Magnetization steps of spins 1/2 on a ring of 18 with second-neighbour bonds

All 18 sites have spin s = 1/2. H = Σ J Sᵢ·Sⱼ over 36 bonds:
J = 4 on 1–3, 1–17, 2–4, 2–18, 3–5, 4–6, 5–7, 6–8, 7–9, 8–10, 9–11, 10–12, 11–13, 12–14, 13–15, 14–16, 15–17, 16–18
J = 1 on the path 1–2–…–18, 1–18
Bound the lowest energy E(S) of each total spin. With M the total Sᶻ, which M are provably the ground state's in H − hM?

Bounds on E(S) are rounded outwards (lower ones down, upper ones up), and the largest ε is rounded up. Gaps, steps and percentages come from the printed numbers.

The polarized state has E(9) = 18×0.25 + 18×1 = 22.5. A magnon Σ uᵢS⁻ᵢ lowers this by ε if εuᵢ = Σⱼ J sⱼ(uᵢ − uⱼ). Here Σⱼ J sⱼ is 5 on every site, which leads to ε(ε − 2)(ε − 13/2)²(ε − 15/2)²(ε³ − 15ε² + (237/4)ε − 361/8)²(ε³ − 15ε² + (261/4)ε − 699/8)² = 0. The largest ε is the top root of ε³ − 15ε² + (237/4)ε − 361/8, just under 8.9325 (2-fold). Magnons are bosons whose hard cores and SᶻSᶻ repulsion (J > 0) only raise the energy, so E(9 − k) ≥ 22.5 − 8.9325k, and ε is the saturation field.

For S = 3, split H − 7M into solvable pieces and their symmetry images, whose minima add up to a lower bound. S(A) sums the spins on the sites A, and a ⊗ b → c gives the sizes of two spins and of their sum. M′ is a piece's own M:
  3.5 S₁·S₃ − 3.5M′ is least at 1/2 ⊗ 1/2 → 0: 3.5×(−0.75) − 3.5×0 = −2.625 [18 images]
  0.25 S(1,2,3)² is least at spin 1/2: 0.25×0.75 = 0.1875 [18 images]
Bonds in several pieces get their full J: 2×0.5 = 1 on 1–2; 3.5 + 0.5 = 4 on 1–3 (and bonds equivalent by symmetry). The pieces' fields total 2×3.5 = 7 on every site. Subtract the squares' s(s+1) terms, 10.125. The sum is −18×2.625 + 18×0.1875 − 10.125 = −54, so at M = S, E(S) ≥ −54 + 7S.

A moment bound minimizes ⟨H⟩ requiring only ⟨O†O⟩ ≥ 0 for spin polynomials O of a given degree (at degree 3, scalars and vectors on connected sites), and that S² acts as S(S+1) in the moments used. From degree 2 it also uses two facts about a sector's lowest state: ⟨[H, Sᵢ·Sⱼ×Sₖ]⟩ = 0, and ⟨[O, [H, O]]⟩ ≥ 0 for O = Σ c Sᵢ·Sⱼ. At S = 3 the sizes are 9 (<0.1 s), 317 (0.7 s) and 1064 (3 s) moments. Certified bounds on E(S), with the pieces retuned for each S:
S | multiplets | magnons ≥ | pieces ≥ | degree 1 ≥ | degree 2 ≥ | degree 3 ≥ | trial ≤
8 | 17 | 13.567 | 13.250 | −17.358 | 13.413 | 13.567 | 13.568
7 | 135 | 4.635 | 4.000 | −25.298 | 3.914 | 4.685 | 4.952
6 | 663 | −4.298 | −5.250 | −32.246 | −4.711 | −3.820 | −3.125
5 | 2244 | −13.230 | −14.500 | −38.201 | −12.591 | −11.757 | −10.816
4 | 5508 | −22.163 | −23.750 | −43.163 | −19.568 | −18.763 | −17.274
3 | 9996 | −31.095 | −33.000 | −47.133 | −25.178 | −24.452 | −23.331
2 | 13,260 | −40.028 | −38.250 | −50.111 | −29.152 | −28.609 | −27.185
1 | 11,934 | −48.960 | −38.250 | −52.096 | −31.328 | −30.953 | −30.567
0 | 4862 | −57.893 | −38.250 | −53.088 | −32.108 | −31.595 | −31.107

Relative to the spectrum's width, about 22.5 + 31.107 = 53.607, the worst gaps to the trial energies are 50% for magnons (at S = 0), 21% for pieces (at S = 2), 58% for degree 1 (at S = 8), 4.3% for degree 2 (at S = 4) and 2.8% for degree 3 (at S = 4).

M = S is lowest wherever its trial energy − hS is below the lower bound − hS′ of every other spin S′. That proves these steps below saturation:
  M = 0 between h = 0 and −30.953 + 31.107 = 0.154
  M = 1 between h = −30.567 + 31.595 = 1.028 and −28.609 + 30.567 = 1.958
  M = 8 between h = 13.568 − 4.685 = 8.883 and 22.5 − 13.568 = 8.932
The widest of these, at 1/9 of the full M, spans 10% of the saturation field. The table leaves M = 2, 3, 4, 5, 6 and 7 undecided.